Two-electron density-matrix bounds for cyclopropanone (C₃H₄O), (10e, 10o)

The model geometry is C2v, with these bond lengths in Å: C1–O 1.19; C1–C2, C1–C3 1.46; C2–C3 1.54; C2–H1, C2–H2, C3–H3, C3–H4 1.08. Angle: H1–C2–C3 118°. Dihedrals: C1–C2–C3–H3 −108°, O–C1–C2–C3 180°. H is the Coulomb Hamiltonian of 10 electrons in the 10 natural orbitals of a ¹A₁ CASSCF/cc-pVDZ solution, with 10 inner orbitals (7 a₁, 3 b₂) kept full. This finite model is defined by its integrals in double precision, and its lower bounds say nothing about the continuum.

Orbitals (C2v labels; main atomic weights):
1 (a₁): σ(C–H); H 1s 46%, C2/C3 2p 28%
2 (b₂): σ(C–H); H 1s 44%, C2/C3 2p 28%
3 (b₁): σ(C–H); C2/C3 2p 61%, H 1s 34%
4 (a₂): σ(C–H); C2/C3 2p 51%, H 1s 48%
5 (b₁): π(C1–O); O 2p 65%, C1 2p 34%
6 (b₁): π*(C1–O); C1 2p 58%, O 2p 34%
7 (b₂): σ*(C–C, C–H); H 1s 54%, C2/C3 2s 27%
8 (b₁): σ*(C–H); H 1s 57%, C2/C3 2p 35%
9 (a₁): σ*(C–H); H 1s 51%, C2/C3 2s 29%
10 (a₂): σ*(C–H); H 1s 50%, C2/C3 2p 47%

The determinant Φ with occupations |2222200000⟩ lies at −190.7379 hartree. E is H's lowest singlet eigenvalue, in millihartree (mEh) from there, and −E will be called the correlation energy. How closely does each positivity condition bound E, and what does it forbid?

Energy bounds are rounded outwards (lower ones down, upper ones up). The gaps and percentages that follow come from the printed numbers, and are rounded down where marked ≥.

⟨H⟩ is linear in the one- and two-electron density matrices (the moments), so its minimum under conditions that every state obeys is a lower bound, here certified in interval arithmetic. The minimizing moments are called the optimum. With annihilators a, occupations n = a†a and their total N, ⟨B†B⟩ ≥ 0 for any linear combination B of monomials aa (D), a†a† (Q) or a†a (G). For aaa (T1) or a†aa (T2), the three-electron terms cancel in ⟨B†B + BB†⟩ ≥ 0. The moments are spin-invariant, and obey the sum rules ⟨X(N − 10)⟩ = ⟨XS_z⟩ = 0 for X = 1 or a†a. So the 10 electrons form 15 singlet and 30 triplet pairs, as do the 10 holes. The 722 distinct moments fill blocks of these sizes.
operators | A₁ | A₂ | B₁ | B₂
D, Q, spin 0 | 19 | 12 | 12 | 12
D, Q, spin 1 | 9 | 12 | 12 | 12
G, spin 0 | 28 | 24 | 24 | 24
G, spin 1 | 28 | 24 | 24 | 24
T1, spin 1/2 | 82 | 82 | 84 | 82
T1, spin 3/2 | 32 | 32 | 24 | 32
T2, spin 1/2 | 248 | 248 | 256 | 248
T2, spin 3/2 | 114 | 114 | 108 | 114

H couples Φ by V = 175 mEh to a function with occupations |2222020000⟩ that lies Δ = 881 above it, so those two alone reach about Δ/2 − √(V² + Δ²/4) = −33. Full CI (4,956 ¹A₁ functions) gives a state Ψ with the leading weights |2222200000⟩ 0.932, |2222020000⟩ 0.034, |2211200101⟩ 0.0037, |1122201010⟩ 0.0033, |2121201001⟩ 0.0020, |1221200011⟩ 0.0020 and occupations 1.984, 1.984, 1.983, 1.979, 1.929, 0.071, 0.018, 0.018, 0.018, 0.016. Ψ proves E ≤ −100.9648 and is numerically exact, so a lower bound's gap to that is its own slack. Among cheaper upper bounds, CISD (99 functions) gives −96.0, CISDT (527 functions) gives −96.1 and CISDTQ (1,699 functions) gives −100.867.

In the ladder, Pauli caps each spin orbital at one electron. An eigenvalue is the least value of a condition's mean square over B with coefficients of norm 1, and the last column has those below −10⁻⁵ of the next two conditions, at each optimum.
conditions | E ≥ | gap | gap over −E | seconds | eigenvalues
D | −6198 | 6097.0352 | 6039% | 0.3 | Q −3.9, G −20
D+Pauli | −4241 | 4140.0352 | 4100% | 0.3 | Q −1.0, G −6.1
DQ | −393 | 292.0352 | 289% | 0.3 | G −3.5, T1 −0.49
DG | −107.42 | 6.4552 | 6.4% | 0.5 | Q −0.026, T1 −0.023
DQG | −105.16 | 4.1952 | 4.2% | 0.5 | T1 −0.0051, T2 −0.015
DQG+T1 | −101.935 | 0.9702 | 0.96% | 1.4 | T2 −0.0018
DQG+T2 | −101.0212 | 0.0564 | 0.056% | 11 | T1 −0.00002
DQG+T1+T2 | −101.0186 | 0.0538 | 0.053% | 11 | –

D alone lets orbital 2 [σ(C–H)] hold 4.79 electrons, and Pauli closes 32% of the D gap.

The D+Pauli optimum violates Q, for example on orbitals 3, 4 [σ(C–H)]. For B = a†₃↑a†₄↑, B†B = (1−n₃↑)(1−n₄↑) = 1 − n₃↑ − n₄↑ + n₃↑n₄↑ has the rounded mean 0.000 in Ψ, but −0.973 in that optimum. In all, Q closes 93% of the D+Pauli gap. Imposing this inequality alone gives E ≥ −4235, or 0.2% of the gain from Q. All of Q on these 2 orbitals gives E ≥ −3863, or 9.8% of that gain.

The DQ optimum violates G, for example on orbitals 1, 2, 3, 4 [σ(C–H)]. Take B₁ = a†₃↑a₁↓ and B₂ = a†₄↑a₂↓.
rounded mean of | Ψ | DQ
B₁†B₁ = n₁↓(1−n₃↑) = n₁↓ − n₁↓n₃↑ | 0.007 | −0.228
B₂†B₂ = n₂↓(1−n₄↑) = n₂↓ − n₂↓n₄↑ | 0.008 | −0.237
B₁†B₂ = a†₁↓a₃↑a†₄↑a₂↓ = −a†₁↓a†₄↑a₃↑a₂↓ | −0.002 | 1.084
The last column's −0.237 for B₂ is already impossible, and the cross term makes it worse. For B = B₁ − B₂, ⟨B†B⟩ = −0.228 − 0.237 − 2×1.084 = −2.633, against 0.019 in Ψ. In all, G closes 99% of the DQ gap. Imposing this 2×2 block alone gives E ≥ −391, or 0.7% of the gain from G. All of G on these 4 orbitals gives E ≥ −389, or 1.4% of that gain.

The DG optimum violates Q, for example on orbitals 1 [σ(C–H)], 5 [π(C1–O)] and 6 [π*(C1–O)]. Take B₁ = a†₁↑a†₁↓ and B₂ = a†₅↑a†₆↓.
rounded mean of | Ψ | DG
B₁†B₁ = (1−n₁↑)(1−n₁↓) = 1 − n₁↑ − n₁↓ + n₁↑n₁↓ | 0.002 | 0.000
B₂†B₂ = (1−n₅↑)(1−n₆↓) = 1 − n₅↑ − n₆↓ + n₅↑n₆↓ | 0.000 | 0.000
B₁†B₂ = a₁↓a₁↑a†₅↑a†₆↓ = a†₅↑a†₆↓a₁↓a₁↑ | 0.000 | −0.006
In the last column B₁ has a mean square of about zero, which by Cauchy–Schwarz leaves no room for such a cross term. For B = B₁ + B₂, ⟨B†B⟩ = 0.000 + 0.000 − 2×0.006 = −0.012, against 0.002 in Ψ. In all, Q closes 35% of the DG gap. Imposing this 2×2 block alone gives E ≥ −107.40, or 0.9% of the gain from Q. All of Q on these 3 orbitals gives E ≥ −107.30, or 5.3% of that gain.

The DQG optimum violates T1, for example on orbitals 5 [π(C1–O)], 6 [π*(C1–O)] and 9 [σ*(C–H)]. Take B₁ = a₉↑a₆↓a₆↑ and B₂ = a₉↑a₅↓a₅↑ (braces are anticommutators).
rounded mean of | Ψ | DQG
{B₁†, B₁} = n₆↑n₆↓n₉↑ + (1−n₆↑)(1−n₆↓)(1−n₉↑) = 1 − n₆↑ − n₆↓ − n₉↑ + n₆↑n₆↓ + n₆↑n₉↑ + n₆↓n₉↑ | 0.956 | 0.967
{B₂†, B₂} = n₅↑n₅↓n₉↑ + (1−n₅↑)(1−n₅↓)(1−n₉↑) | 0.043 | 0.032
{B₁†, B₂} = [n₉↑ + (1−n₉↑)]a†₆↑a†₆↓a₅↓a₅↑ = a†₆↑a†₆↓a₅↓a₅↑ | −0.183 | −0.183
In the last column the cross term's size exceeds the Cauchy–Schwarz limit √(0.967×0.032) = 0.176. For B = B₁ + 5B₂, ⟨B†B + BB†⟩ = 0.967 + 25×0.032 − 10×0.183 = −0.063, against 0.201 in Ψ. In all, T1 closes 77% of the DQG gap. Imposing this 2×2 block alone gains next to nothing. All of T1 on these 3 orbitals gains next to nothing.

The DQG optimum violates T2, for example on orbitals 5 [π(C1–O)], 6 [π*(C1–O)] and 9 [σ*(C–H)]. Take B₁ = a†₅↑a₉↑a₆↑ and B₂ = a†₆↓a₉↑a₅↓.
rounded mean of | Ψ | DQG
{B₁†, B₁} = (1−n₅↑)n₆↑n₉↑ + n₅↑(1−n₆↑)(1−n₉↑) = n₅↑ − n₅↑n₆↑ − n₅↑n₉↑ + n₆↑n₉↑ | 0.956 | 0.967
{B₂†, B₂} = n₅↓(1−n₆↓)n₉↑ + (1−n₅↓)n₆↓(1−n₉↑) | 0.043 | 0.032
{B₁†, B₂} = [n₉↑ + (1−n₉↑)]a†₆↑a†₆↓a₅↓a₅↑ = a†₆↑a†₆↓a₅↓a₅↑ | −0.183 | −0.183
In the last column the cross term's size exceeds the Cauchy–Schwarz limit √(0.967×0.032) = 0.176. For B = B₁ + 5B₂, ⟨B†B + BB†⟩ = 0.967 + 25×0.032 − 10×0.183 = −0.063, against 0.201 in Ψ. In all, T2 closes 99% of the DQG gap. Imposing this 2×2 block alone gains next to nothing. All of T2 on these 3 orbitals gains next to nothing.

T2 closes 94% of the DQG+T1 gap. Its eigenvalue −0.0018 at that optimum belongs to B = 0.47 n₅↓a₅↑ − 0.45 n₆↓a₅↑ − 0.44 n₆↑a₅↑ + 0.25 a†₅↓a₆↓a₆↑ − 0.16 n₅↑a₆↑ + …

The optima's moments, here and above, are uncertified. In this selection, n with no arrow counts both spins.
rounded mean of | Ψ | DQG+T1+T2 | DQG+T1 | DQG | DQ
n₁ | 1.984 | 1.984 | 1.984 | 1.983 | 1.026
n₂ | 1.984 | 1.984 | 1.984 | 1.982 | 1.026
n₃ | 1.983 | 1.983 | 1.982 | 1.982 | 1.036
n₄ | 1.979 | 1.979 | 1.978 | 1.978 | 1.026
n₅ | 1.929 | 1.929 | 1.929 | 1.928 | 1.635
n₆ | 0.071 | 0.071 | 0.072 | 0.073 | 0.380
n₇ | 0.018 | 0.018 | 0.018 | 0.018 | 0.974
n₈ | 0.018 | 0.018 | 0.018 | 0.020 | 0.949
n₉ | 0.018 | 0.018 | 0.018 | 0.018 | 0.974
n₁₀ | 0.016 | 0.017 | 0.017 | 0.018 | 0.974
a†₆↑a†₆↓a₅↓a₅↑ | −0.183 | −0.183 | −0.183 | −0.183 | −0.157
a†₁₀↑a†₁₀↓a₄↓a₄↑ | −0.035 | −0.035 | −0.033 | −0.036 | −0.007
a†₈↑a†₈↓a₄↓a₄↑ | −0.032 | −0.033 | −0.033 | −0.032 | 0.004

So −101.0186 ≤ E ≤ −100.9648. CISD provably holds at least 96.0/105.16 ≥ 91.2% of the correlation energy by DQG, and 96.0/101.0186 ≥ 95.0% by DQG+T1+T2.